Casimir bounds for Fe₁₀ as a 10-site fragment of the honeycomb lattice

Sites 1…5, 8, 10 are Fe³⁺ (s = 5/2); sites 6, 7, 9 are Fe²⁺ (s = 2). H = Σ J Sᵢ·Sⱼ over 10 bonds (model values, cm⁻¹):
J = 20 on 1–3, 2–3, 3–4, 4–5, 4–6, 5–7, 6–8, 8–9, 8–10
J = 6 on 7–9
Bound E₀, the lowest of its 3.5×10⁷ energies, by splitting H into solvable pieces.

Bounds are rounded outwards (lower ones down, upper ones up). Gaps, the slack and its shares come from the printed numbers.

If H is a sum of pieces, E₀ is at least the sum of their lowest eigenvalues. S(A) sums the spins on the sites A, so S(A)² = Σ s(s+1) + 2Σ Sᵢ·Sⱼ. Two such spins of sizes a and b, coupled to c (written a ⊗ b → c), have S(A)·S(B) = [c(c+1) − a(a+1) − b(b+1)]/2. Images are under (1 2).

Minimizing each bond, E₀ ≥ −5×20×(5/2)×(5/2 + 1) − 4×20×2×(5/2 + 1) − 6×2×(2 + 1) = −1471. That would need S₃·S(1,2,4) = −3×8.75 = −26.25, below its minimum −21.25.

A star is a site with some of its neighbours. A linear program shares the couplings among stars:
  20 S₃·S(1,2,4) ≥ −20×(5/2)×(15/2 + 1) = −425
  20 S₈·S(6,9,10) ≥ −20×(5/2)×(13/2 + 1) = −375
  20 S₄·S(5,6) ≥ −20×(5/2)×(9/2 + 1) = −275
  6 S₇·S(5,9) ≥ −6×2×(9/2 + 1) = −66
  14 S₅·S₇ ≥ −14×2×(5/2 + 1) = −98
Pairs in several pieces get their full J: 14 + 6 = 20 on 5–7. So E₀ ≥ −425 − 375 − 275 − 66 − 98 = −1239.

Any state's mean energy bounds E₀ from above. A collinear state with 3, 5, 6, 9, 10 down satisfies every bond and gives −5×125 − 4×100 − 24 = −1049. In a coupled state Sᵢ acts as gᵢS(A) (projection theorem), with g = 1 at first. Joining A to B adds the energy K times the product S(A)·S(B), where K = Σ J gᵢgⱼ over the bonds between them:
  Align S(1,2,4) to 15/2: g = 1/3.
  Align S(6,9,10) to 13/2: g = 4/13 for s = 2 and 5/13 for s = 5/2.
  S(1,2,4) with S₃, 15/2 ⊗ 5/2 → 5: product (30 − 63.75 − 8.75)/2 = −21.25, K = 3×20×(1/3) = 20, energy −425; g scales by (63.75 − 21.25)/30 = 17/12 and −5/12.
  S(1,2,3,4) with S₇, 5 ⊗ 2 → 7: product (56 − 30 − 6)/2 = 10, K = 0, energy 0; g scales by (30 + 10)/56 = 5/7 and 2/7.
  S(1,2,3,4,7) with S₅, 7 ⊗ 5/2 → 9/2: product (24.75 − 56 − 8.75)/2 = −20, K = 20×(85/252) + 20×(2/7) = 785/63, energy −15700/63; g scales by (56 − 20)/24.75 = 16/11 and −5/11.
  S(6,9,10) with S₈, 13/2 ⊗ 5/2 → 4: product (20 − 48.75 − 8.75)/2 = −18.75, K = 2×20×(4/13) + 20×(5/13) = 20, energy −375; g scales by (48.75 − 18.75)/20 = 3/2 and −1/2.
  S(1…5,7) with S(6,8,9,10), 9/2 ⊗ 4 → 1/2: product (0.75 − 24.75 − 20)/2 = −22, K = 20×(6/13)×(340/693) + 6×(32/77)×(6/13) = 1312/231, energy −2624/21.
So E₀ ≤ −425 − 15700/63 − 375 − 2624/21 = −73972/63, with S = 1/2.

method | certified E₀ | relative gap to −1194.6
10 bonds | ≥ −1471.0 | 23%
+ 16 stars | ≥ −1239.0 | 3.7%
+ mixtures of S(A)², S(B)², S(A)·S(B) (2 s) | ≥ −1239.0 | 3.7%
SDP, ⟨O†O⟩ ≥ 0 for O linear in the spins (37 moments, <0.1 s) | ≥ −1490.7 | 25%
SDP, O quadratic (776 moments, 0.6 s) | ≥ −1196.2 | 0.13%
collinear | ≤ −1049.0 | 12%
coupled | ≤ −1174.1 | 1.7%
matrix-product state (80 multiplets kept, S = 1/2, 2 s) | ≤ −1194.6 | 0

Uncertified ⟨Sᵢ·Sⱼ⟩, averaged over images, in the matrix-product state (coupled state in brackets): −7.24 (−7.08) on 1–3, −6.49 (−7.08) on 3–4, −6.99 (−6.75) on 4–5, −5.70 (−4.98) on 4–6, −6.21 (−5.71) on 5–7, −5.45 (−5.77) on 6–8, −4.21 (−4.22) on 7–9, −5.77 (−5.77) on 8–9, −7.37 (−7.21) on 8–10. The last split's slack, −1194.6 + 1239 = 44.4, divides among its pieces by how far their means in that state (from unrounded correlations) exceed their minima:
piece | mean | minimum | share with images
20 S₄·S(5,6) | −253.8 | −275 | 48%
14 S₅·S₇ | −87 | −98 | 25%
20 S₃·S(1,2,4) | −419.4 | −425 | 13%
6 S₇·S(5,9) | −62.5 | −66 | 8%
20 S₈·S(6,9,10) | −371.9 | −375 | 7%
Rounding makes the shares total 101%.